Deep tunnelling of CD₃ in 3-ethylfuran

The CD₃ group of 3-ethylfuran (SMILES CCc1ccoc1), with the dihedral C(also bonded to H and O)–C–C–C near 110°, turns about its C–C bond. In cm⁻¹, on 2π-periodic functions,

H = −2.76 d²/dφ² + V, V = 1151(1 − cos 3φ)/2 + 8(1 − cos 6φ)/2.

V was fitted to MP2/def2-TZVP energies along a relaxed scan, and F = 2.76 comes from the reduced moment of inertia; the rounded numbers define H.

The ground state, of energy E₀, has period 2π/3. The lowest level whose state gains a phase exp(2πi/3) over that angle lies higher by δ. Bound δ without subtracting two energies. All claims are about this model, not about experiment.

Bounds on E₀, δ and the integrals M and R are rounded outwards (lower ones down, upper ones up), but the tabulated q± and ψ± to the nearest. Ratios, percentages and bounds on δ come from the printed numbers.

Put θ = 3φ, let ψ be the ground state, and write M = ∫ψ² dθ and R = ∫ψ⁻² dθ over one period. Write the other state as fψ, with f(θ + 2π) = exp(2πi/3)f(θ). Then δ = min 24.84∫ψ²|f′|²/∫ψ²|f|². Over any period f changes by √3|f|, so by Cauchy–Schwarz 3|f|² ≤ R∫ψ²|f′|², and δ ≥ 74.52/(MR). Since 4·8 < 1151, V rises all the way from θ = 0 to π, and ψ falls. Now try f = 1 + (exp(2πi/3) − 1)t, with t(θ) = R⁻¹∫₀^θ ψ⁻². It has |f|² = 1 − 3t(1 − t), and ψ²t ≤ θ/R up to π, so ∫ψ²|f|² ≥ M − 3π²/R and δ ≤ 74.52/(MR − 3π²).

A rough E₀ is enough. With c = cos θ, exp(3.3c) has local energy 312.9924 − 493.528c + 262.5076c² ≥ 81, which is Barta's lower bound. The state cos^12(θ/2) has ⟨c⟩ = 12/13 and energy 24.84·12²/92 + 1151/26 + 8·25/(13·14) ≈ 38.88 + 44.27 + 1.10. So 81 ≤ E₀ ≤ 84.3.

Start at the barrier top with ψ = 1, ψ′ = 0, and follow ψ″ = qψ, q = (V − E₀)/24.84, into the well. By Sturm's comparison a larger q makes ψ larger. On 4 steps of 45°, use q₊ = (max V − 81)/24.84 or q₋ = (min V − 84.3)/24.84, with values of ψ± at each step's end:

θ | V | q₋ | q₊ | ψ₋ | ψ₊
180° to 135° | 1151.0 to 986.4 | 36.32 | 43.08 | 56.8 | 86.6
135° to 90° | 986.4 to 583.5 | 20.10 | 36.45 | 2250 | 10400
90° to 45° | 583.5 to 172.6 | 3.553 | 20.23 | 16400 | 415000
45° to 0° | 172.6 to 0.0 | −3.394 | 3.686 | held | 3070000

The first entries are cosh(6.026π/4) and cosh(6.563π/4). ψ₋ is held constant from the step on which it would turn down, since the true ψ keeps rising. Integrating exactly, M ≤ 2∫ψ₊² ≤ 4.34×10¹² and R ≤ 2∫ψ₋⁻² ≤ 0.332, which already proves δ ≥ 5.17×10⁻¹¹ cm⁻¹. The table refines the steps, and its starred rows use 84.006 ≤ E₀ ≤ 84.009, from 13 plane waves and a Schur complement.

steps | M | R | δ | upper/lower | time
4 | [5.45×10⁸, 4.34×10¹²] | [0.304, 0.332] | [5.17×10⁻¹¹, 4.50×10⁻⁷] | 8700 | 1 ms
20 | [3.58×10¹⁰, 2.24×10¹¹] | [0.3049, 0.3067] | [1.08×10⁻⁹, 6.83×10⁻⁹] | 6.3 | 3 ms
100 | [7.30×10¹⁰, 1.14×10¹¹] | [0.30511, 0.30579] | [2.13×10⁻⁹, 3.35×10⁻⁹] | 1.57 | 9 ms
500 | [8.40×10¹⁰, 9.87×10¹⁰] | [0.30517, 0.30570] | [2.46×10⁻⁹, 2.91×10⁻⁹] | 1.18 | 40 ms
2500 | [8.63×10¹⁰, 9.60×10¹⁰] | [0.30519, 0.30568] | [2.53×10⁻⁹, 2.83×10⁻⁹] | 1.12 | 200 ms
2500* | [8.70×10¹⁰, 8.84×10¹⁰] | [0.3056249, 0.3056332] | [2.758×10⁻⁹, 2.803×10⁻⁹] | 1.016 | 200 ms
20000* | [8.762×10¹⁰, 8.779×10¹⁰] | [0.3056283, 0.3056298] | [2.7773×10⁻⁹, 2.7828×10⁻⁹] | 1.0020 | 1.5 s

At 2500 steps the rough E₀ accounts for 86% of ln(upper/lower). In the end E₀ is known to 0.003 cm⁻¹ and δ to 5.5×10⁻¹², or 0.20% of itself; subtraction would need both levels to 14 digits (uncertified, it gives 2.7801×10⁻⁹). Half a tunnelling period of the CD₃ group in 3-ethylfuran is about 0.0060 s. Mathieu's deep-well formula 149.04·√(2/π)·s^(3/4)·exp(−4√s), with s = 1151/24.84 ≈ 46.3366 and the term 8(1 − cos 6φ)/2 ignored, gives 3.16×10⁻⁹, or 1.14 times the lower bound.

Gaps and ratios use the printed bounds unless stated. Intermediate decimals and uncertified values are each rounded from full precision. The final bounds are the row with 20000 steps, and the worked staircase is the first row.